The order of the levels of a rounded cone

In the continuum in three dimensions, H = −∇² + V(r) (ħ = 1, mass ½), with V(r) = 25√(1 + r²). A level's label starts with its number of radial nodes plus one. In what order do the lowest levels come, and how short a proof does each step have?

Bounds are rounded outwards (lower ones down, upper ones up), and each staircase's heights away from the curve that it bounds, sometimes with an extra margin. Gaps between levels come from the printed numbers.

At a fixed energy ε, the reduced radial function obeys w″ = Qw, with Q = ℓ(ℓ + 1)/r² + (V − ε). By Sturm's theorem its zeros count the sector's levels below ε, and raising Q can only remove zeros. So a staircase above Q can prove that one level is below ε, and a staircase below Q that the next is above. The table lists consecutive levels from a validated integration, with the running number of states, not counting spin. It then gives the uncertified kinetic energy, the gap to the next level, between the middles of their intervals and relative to the lower one's kinetic energy, a separating ε, and the fewest steps found for the two staircases, with at most 60 each and round radii.

level | E between | states | ⟨T⟩ | gap | ε | steps
1s | 34.862 and 34.863 | 1 | 4.63 | 133% | 38 | 5 + 2
1p | 41.022 and 41.023 | 4 | 7.37 | 75% | 44 | 8 + 5
2s | 46.518 and 46.519 | 5 | 9.60 | 4.0% | – | none found
1d | 46.902 and 46.903 | 10 | 9.89 | 51% | 49 | 10 + 7
2p | 51.994 and 51.995 | 13 | 11.9 | 4.6% | – | none found
1f | 52.540 and 52.541 | 20 | 12.2 | 37% | 55 | 8 + 9
3s | 57.005 and 57.006 | 21 | 13.8 | 2.2% | – | none found
2d | 57.306 and 57.307 | 26 | 14.0 | 4.7% | – | none found
1g | 57.964 and 57.965 | 35 | 14.4 | – | – | –

Three of these pairs of staircases are written out below. On a step of height ±k², let a be k times its length. Then y = w′/w becomes k(y + k tanh a)/(k + y tanh a) for +k², and k(y − k tan a)/(k + y tan a) for −k². w starts at zero, and the last step adds a zero if it's entered with y < −k. A wall is an infinitely high step, which starts w at zero or ends the count. Each row gives the radius where a step ends, its height (proved in interval arithmetic), a, the new y and the zeros so far. The proof itself uses unrounded a and y.

For 1p < 44, Q = 2/r² − 44 + 25√(1 + r²), and a staircase above Q must give at least one zero:
r | height | a | y | zeros
0.18 | wall | – | ∞ | 0
0.33 | 43.14 | 0.9852 | 8.696 | 0
0.48 | 0.7 | 0.1255 | 3.830 | 0
0.93 | −7.54 | 1.236 | −0.8100 | 0
1.15 | −4.38 | 0.4604 | −2.287 | 0
1.4 | 0.04 | 0.05000 | −5.311 | 0
2.05 | 13.5 | 2.388 | 4.031 | 1
∞ | wall | – | – | 1

For 2s > 44, Q = 25√(1 + r²) − 44, and a staircase below Q must give at most one zero:
r | height | a | y | zeros
0.87 | −19.1 | 3.802 | 5.624 | 1
1.1 | −10.9 | 0.7593 | 0.9515 | 1
1.3 | −6.9 | 0.5254 | −0.4721 | 1
1.6 | −3 | 0.5196 | −1.733 | 1
∞ | 3.1 | – | k ≈ 1.761 | 1

For 1d < 49, Q = 6/r² − 49 + 25√(1 + r²), and a staircase above Q must give at least one zero:
r | height | a | y | zeros
0.29 | wall | – | ∞ | 0
0.46 | 48.38 | 1.182 | 8.398 | 0
0.6 | 6.88 | 0.3672 | 4.385 | 0
0.74 | −3.17 | 0.2493 | 2.417 | 0
1.1 | −6.87 | 0.9436 | −0.5279 | 0
1.25 | −5.14 | 0.3401 | −1.450 | 0
1.4 | −2.92 | 0.2563 | −2.440 | 0
1.65 | 1.44 | 0.3000 | −5.126 | 0
2.3 | 14.84 | 2.504 | 4.233 | 1
∞ | wall | – | – | 1

For 2p > 49, Q = 2/r² − 49 + 25√(1 + r²), and a staircase below Q must give at most one zero:
r | height | a | y | zeros
0.22 | 17.9 | 0.9308 | 5.788 | 0
0.36 | −7 | 0.3704 | 2.574 | 0
1.15 | −14.5 | 3.008 | 3.392 | 1
1.4 | −9.4 | 0.7665 | 0.2132 | 1
1.6 | −5 | 0.4472 | −0.8217 | 1
1.85 | −1.1 | 0.2622 | −1.397 | 1
∞ | 4.1 | – | k ≈ 2.025 | 1

For 1f < 55, Q = 12/r² − 55 + 25√(1 + r²), and a staircase above Q must give at least one zero:
r | height | a | y | zeros
0.48 | wall | – | ∞ | 0
0.71 | 24.82 | 1.146 | 6.103 | 0
0.89 | −0.53 | 0.1310 | 2.854 | 0
1.35 | −6.38 | 1.162 | −0.8248 | 0
1.55 | −3.89 | 0.3945 | −1.993 | 0
1.8 | 0.19 | 0.1090 | −3.862 | 0
2.4 | 12.09 | 2.086 | 6.375 | 1
∞ | wall | – | – | 1

For 3s > 55, Q = 25√(1 + r²) − 55, and a staircase below Q must give at most two zeros:
r | height | a | y | zeros
0.7 | −30.1 | 3.840 | 6.529 | 1
0.89 | −24.5 | 0.9405 | −0.09080 | 1
1.35 | −21.6 | 2.138 | 6.992 | 2
1.55 | −13.1 | 0.7239 | 1.401 | 2
1.7 | −8.9 | 0.4475 | −0.02539 | 2
1.85 | −5.7 | 0.3581 | −0.9226 | 2
2 | −2.5 | 0.2372 | −1.519 | 2
2.25 | 0.8 | 0.2236 | −2.111 | 2
∞ | 6.5 | – | k ≈ 2.550 | 2